Three to six bosons of nucleon mass with a Morse force: energy bounds

N bosons of nucleon mass move in the three-dimensional continuum at zero total momentum, with H = Σpᵢ²/2m + Σv(rᵢⱼ) and
v(r) = 600 exp(−4r) − 403 exp(−2r).
Energies are in MeV and lengths in fm, with ħ²/m = 41.47. N = 3 and 4 model the triton and ⁴He, whose spin and isospin allow a symmetric function of space; N = 5 and 6 are not nuclei. Bound the ground-state energy E for N = 3 to 6, and decide which clusters are stable.

Bounds and ranges are rounded outwards (lower ends down, upper ends up), with pair levels rounded down, and ⟨h⟩ and its terms up. Percentages come from the printed numbers, and those after ≤ are rounded up.

Pair bounds. E is at least the number of pairs times the lowest level of h = −a∇² + v. Dropping each pair's overall motion gives a = 41.47/(N − 1); the Hall–Post identity Σ(pᵢ − pⱼ)² = NΣpᵢ² − (Σpᵢ)² drops nothing and gives a = 82.94/N. From above, exp(−Σrᵢⱼ²/2Ns) gives each pair ⟨h⟩ = 3a/4s + ⟨v⟩. Percentages are gaps to the best upper bound, relative to its size.

N = 3. With a = 20.735, E ≥ 3 × (−9.60) = −28.80 (127%); with a ≈ 27.65, E ≥ 3 × (−4.84) = −14.52 (15%, 0.02 s). At s = 1.2, E ≤ 3 × (17.28 − 20.02) = −8.22; a function of Σrᵢⱼ² reaches −11.75.

N = 4. With a ≈ 13.82, E ≥ 6 × (−17.20) = −103.20 (92%); with a = 20.735, E ≥ 6 × (−9.60) = −57.60 (7.2%, <0.01 s). At s = 0.779, E ≤ 6 × (19.97 − 28.13) = −48.96; a function of Σrᵢⱼ² reaches −52.21.

N = 5. With a ≈ 10.37, E ≥ 10 × (−22.64) = −226.40 (72%); with a = 16.588, E ≥ 10 × (−13.72) = −137.20 (4.3%, 0.02 s). At s = 0.609, E ≤ 10 × (20.43 − 33.12) = −126.90; a function of Σrᵢⱼ² reaches −129.65.

N = 6. With a = 8.294, E ≥ 15 × (−26.69) = −400.35 (60%); with a ≈ 13.82, E ≥ 15 × (−17.20) = −258.00 (2.9%, 0.01 s). At s = 0.514, E ≤ 15 × (20.18 − 36.57) = −245.85; a function of Σrᵢⱼ² reaches −248.25.

Upper bounds from sums of K Gaussians exp(−Σcᵢⱼrᵢⱼ²), symmetrized as needed:
system | K | E ≤ | gap to the best lower bound | time
N = 3 | 1 | −8.24 | 50% | 0.01 s
N = 3 | 4 | −12.64 | 15% | 0.1 s
N = 3 | 12 | −12.68 | 15% | 0.6 s
N = 3 | 32 | −12.68 | 15% | 4.1 s
N = 4 | 1 | −49.02 | 16% | 0.01 s
N = 4 | 4 | −53.73 | 7.2% | 0.4 s
N = 4 | 10 | −53.75 | 7.2% | 2.5 s
N = 4 | 24 | −53.75 | 7.2% | 19 s
N = 5 | 1 | −126.9 | 7.8% | 0.06 s
N = 5 | 2 | −131.1 | 4.6% | 1.4 s
N = 5 | 6 | −131.6 | 4.3% | 12 s
N = 5 | 14 | −131.6 | 4.3% | 59 s
N = 6 | 1 | −246.0 | 4.8% | 0.5 s
N = 6 | 2 | −249.8 | 3.3% | 14 s
N = 6 | 4 | −250.7 | 2.9% | 55 s
N = 6 | 7 | −250.7 | 2.9% | 179 s
Temple's inequality is not used, as it needs ⟨H²⟩, which for this potential and these states was not available in closed form.

Uncertified moments, in h's lowest level / in the last trial state:
N | ⟨T⟩ | rms r | R: probability of r < R
3 | 44.42 / 46.18 | 2.433 / 2.235 | 0.78: 0.100 / 0.095; 1.8: 0.515 / 0.523; 4.6: 0.951 / 0.974
4 | 107.3 / 112.5 | 1.763 / 1.639 | 0.65: 0.101 / 0.097; 1.4: 0.515 / 0.519; 3.2: 0.952 / 0.977
5 | 189.2 / 196.7 | 1.484 / 1.404 | 0.58: 0.098 / 0.096; 1.2: 0.502 / 0.500; 2.6: 0.950 / 0.973
6 | 286.6 / 295.2 | 1.325 / 1.272 | 0.54: 0.098 / 0.098; 1.1: 0.505 / 0.500; 2.3: 0.952 / 0.972
Dividing ⟨h⟩'s excess by h's even-parity gap bounds the chance that a pair is outside that level: (−4.226 + 4.84)/4.84 ≤ 13% for N = 3, (−8.958 + 9.60)/9.60 ≤ 6.7% for N = 4, (−13.160 + 13.72)/13.72 ≤ 4.1% for N = 5 and (−16.713 + 17.20)/17.20 ≤ 2.9% for N = 6.

Results. Two particles have energy in [−0.46313, −0.46312] MeV. For N = 3, −14.52 ≤ E ≤ −12.68: it is 12.2 to 14.1 MeV below its lowest break-up threshold. For N = 4, −57.60 ≤ E ≤ −53.75: it is 39.2 to 45.0 MeV below its lowest break-up threshold. For N = 5, −137.20 ≤ E ≤ −131.6: it is 74.0 to 83.5 MeV below its lowest break-up threshold. For N = 6, −258.00 ≤ E ≤ −250.7: it is 113 to 127 MeV below its lowest break-up threshold.